A wire with nine sharp bends

A hard-walled strip of width 1 has mitred corners. Its centre line comes from infinity, turns 120° left at A, runs 1.5, turns 30° left at B, runs 2.5, turns 150° right at C, runs 3.5, turns 90° left at D, runs 3.5, turns 90° left at E, runs 4, turns 135° right at F, runs 2.5, turns 120° left at G, runs 2, turns 75° right at H, runs 1.5, turns 75° left at I, and goes on for ever. Bound the eigenvalues λₙ of −∇² below the continuum's edge π².

Bounds are rounded outwards (lower ones down, upper ones up), and the sector's radius is rounded down. Gaps and binding energies come from the printed numbers.

A 30° sector of radius 3.863 fits into the outer corner at C, out to the inner corner. The first zero of J₆ is below 9.937, so λ₁ ≤ (9.937/3.863)² ≤ 6.618, which is already below the edge.

Let the two leads start 1/4 beyond the first and last inner corners. Cut each lead off. A hard wall at the cut raises the levels. A Robin wall with the coefficient κ = √(t − ε), where t is that lead's threshold, can only lower any level that lies below the energy ε. With ε at the edge, finite elements (Lehmann–Goerisch from below, Ritz from above) bracket the count:

lead kept, in widths | Robin levels ≥ | hard levels ≤ | count | time
0 | 5.824, 6.849, 7.492, 8.147, 9.071, 9.106, 9.315, 10.46 | 5.826, 6.852, 8.159, 8.547, 9.107, 9.318, 9.947 | 6 to 7 | 1.6 s
1/2 | 5.824, 6.850, 7.799, 8.152, 9.104, 9.241, 9.316, 10.45 | 5.826, 6.852, 8.048, 8.157, 9.107, 9.318, 9.648, 10.49 | 7 | 1.3 s
3/2 | 5.824, 6.850, 7.901, 8.153, 9.105, 9.314, 9.354, 10.39 | 5.826, 6.852, 7.924, 8.155, 9.107, 9.317, 9.448, 10.48 | 7 | 1.2 s

Putting ε at each level gives the lower bounds below, and trial tails that decay at the rate κ give the upper ones. Binding is the edge minus the upper bound.

n | κ | lower | upper | binding/edge | gap/binding
1 | 2.01 | 5.82467 | 5.82494 | 41.0% | 0.0067%
2 | 1.737 | 6.85063 | 6.85114 | 30.6% | 0.017%
3 | 1.397 | 7.9064 | 7.9149 | 19.8% | 0.43%
4 | 1.309 | 8.15364 | 8.15453 | 17.4% | 0.052%
5 | 0.8737 | 9.10556 | 9.10593 | 7.74% | 0.048%
6 | 0.7436 | 9.31584 | 9.31635 | 5.61% | 0.092%
7 | 0.6885 | 9.39439 | 9.39517 | 4.81% | 0.16%

So exactly seven levels lie below the edge. By the same method, a lone bend has its lowest level in [9.8597, 9.8599] at 30°, [9.5159, 9.5166] at 75°, [9.1690, 9.1702] at 90°, [7.9131, 7.9186] at 120°, [6.9769, 6.9784] at 135° and [5.8233, 5.8309] at 150°. So by the upper bounds λ₁ binds 1.00 times as strongly as the sharpest bend alone. The table gives the trial probabilities (uncertified).

n | AB | BC | CD | DE | EF | FG | GH | HI | both ends
1 | 0.4% | 49.7% | 49.9% | <0.1% | <0.1% | <0.1% | <0.1% | <0.1% | <0.1%
2 | <0.1% | <0.1% | <0.1% | <0.1% | 41.8% | 52.5% | 5.6% | 0.1% | <0.1%
3 | 47.8% | 2.0% | 0.4% | <0.1% | <0.1% | <0.1% | <0.1% | <0.1% | 49.8%
4 | <0.1% | <0.1% | <0.1% | <0.1% | 10.8% | 37.2% | 48.7% | 3.0% | 0.3%
5 | <0.1% | 0.5% | 18.7% | 55.9% | 24.8% | 0.1% | <0.1% | <0.1% | <0.1%
6 | <0.1% | 1.1% | 29.8% | 42.6% | 25.7% | 0.1% | 0.1% | 0.4% | 0.2%
7 | <0.1% | <0.1% | 0.1% | 0.4% | 0.7% | 3.6% | 9.9% | 45.8% | 39.5%